Squares of differential operators for a position-dependent mass

(a) On the line, with p = −i d/dx, let H = (1/2)px²p + p² + 4x² − 3x. Enclose E₀, the infimum of ⟨H⟩.
(b) As in (a), with H = (1/2)px²p + p² + 6x² − 3x.

Bounds are rounded outwards (lower ones down, upper ones up). Gaps and percentages come from the rounded numbers as printed.

(a) H is real, so take ψ real. Products are reduced by parts: ∫fψψ′ = −½∫f′ψ².

The squares
  (1/2)‖xψ′‖² = ⟨(1/2)px²p⟩
  ‖ψ′ + 2xψ − (3/4)ψ‖² = ⟨p² + 4x² − 3x − 23/16⟩
add up to ⟨H − 23/16⟩, so E₀ ≥ 23/16 > 1.437.

Mixing xψ′ into the squares does better:
  (1/2)‖xψ′ + (3/4)xψ + (1/4)ψ‖² = ⟨(1/2)px²p + (9/32)x² − (9/16)x − 3/32⟩
  ‖ψ′ + (15/8)xψ − (5/8)ψ‖² = ⟨p² + (225/64)x² − (75/32)x − 95/64⟩
  (13/64)‖xψ − (3/13)ψ‖² = ⟨(13/64)x² − (3/32)x + 9/832⟩
These add up to ⟨H − 163/104⟩, so E₀ ≥ 163/104 > 1.567.

The state e^(−(x − 1/3)²) has ⟨px²p⟩ = 31/36, ⟨p²⟩ = 1, ⟨x²⟩ = 13/36 and ⟨x⟩ = 1/3, so E₀ ≤ 31/72 + 1 + 13/9 − 1 = 15/8 = 1.875.

So 1.567 ≤ E₀ ≤ 1.875, a gap of 14% of the height above the least value of H's Weyl symbol (2.16). Numerically (uncertified) E₀ ≈ 1.8464. On the same scale the lower bounds 1.437 and 1.567 miss it by 19% and 13%, and the upper by 1.3%.

(b) The squares
  (1/2)‖xψ′‖² = ⟨(1/2)px²p⟩
  ‖ψ′ + (12/5)xψ − (3/5)ψ‖² = ⟨p² + (144/25)x² − (72/25)x − 51/25⟩
  (6/25)‖xψ − (1/4)ψ‖² = ⟨(6/25)x² − (3/25)x + 3/200⟩
add up to ⟨H − 81/40⟩, so E₀ ≥ 81/40 > 2.02.

Mixing xψ′ into the squares does better:
  (1/2)‖xψ′ + (1/5)xψ + (2/5)ψ‖² = ⟨(1/2)px²p + (1/50)x² − (3/25)x − 3/25⟩
  ‖ψ′ + (12/5)xψ − (3/5)ψ‖² = ⟨p² + (144/25)x² − (72/25)x − 51/25⟩
  (11/50)‖xψ‖² = ⟨(11/50)x²⟩
These add up to ⟨H − 54/25⟩, so E₀ ≥ 54/25 = 2.16.

The state e^(−5(x − 1/4)²/4) has ⟨px²p⟩ = 53/64, ⟨p²⟩ = 5/4, ⟨x²⟩ = 21/80 and ⟨x⟩ = 1/4, so E₀ ≤ 53/128 + 5/4 + 63/40 − 3/4 = 1593/640 < 2.49.

So 2.16 ≤ E₀ ≤ 2.49, a gap of 13% of the height above the least value of H's Weyl symbol (2.59). Numerically (uncertified) E₀ ≈ 2.464. On the same scale the lower bounds 2.02 and 2.16 miss it by 17% and 12%, and the upper by 1.0%.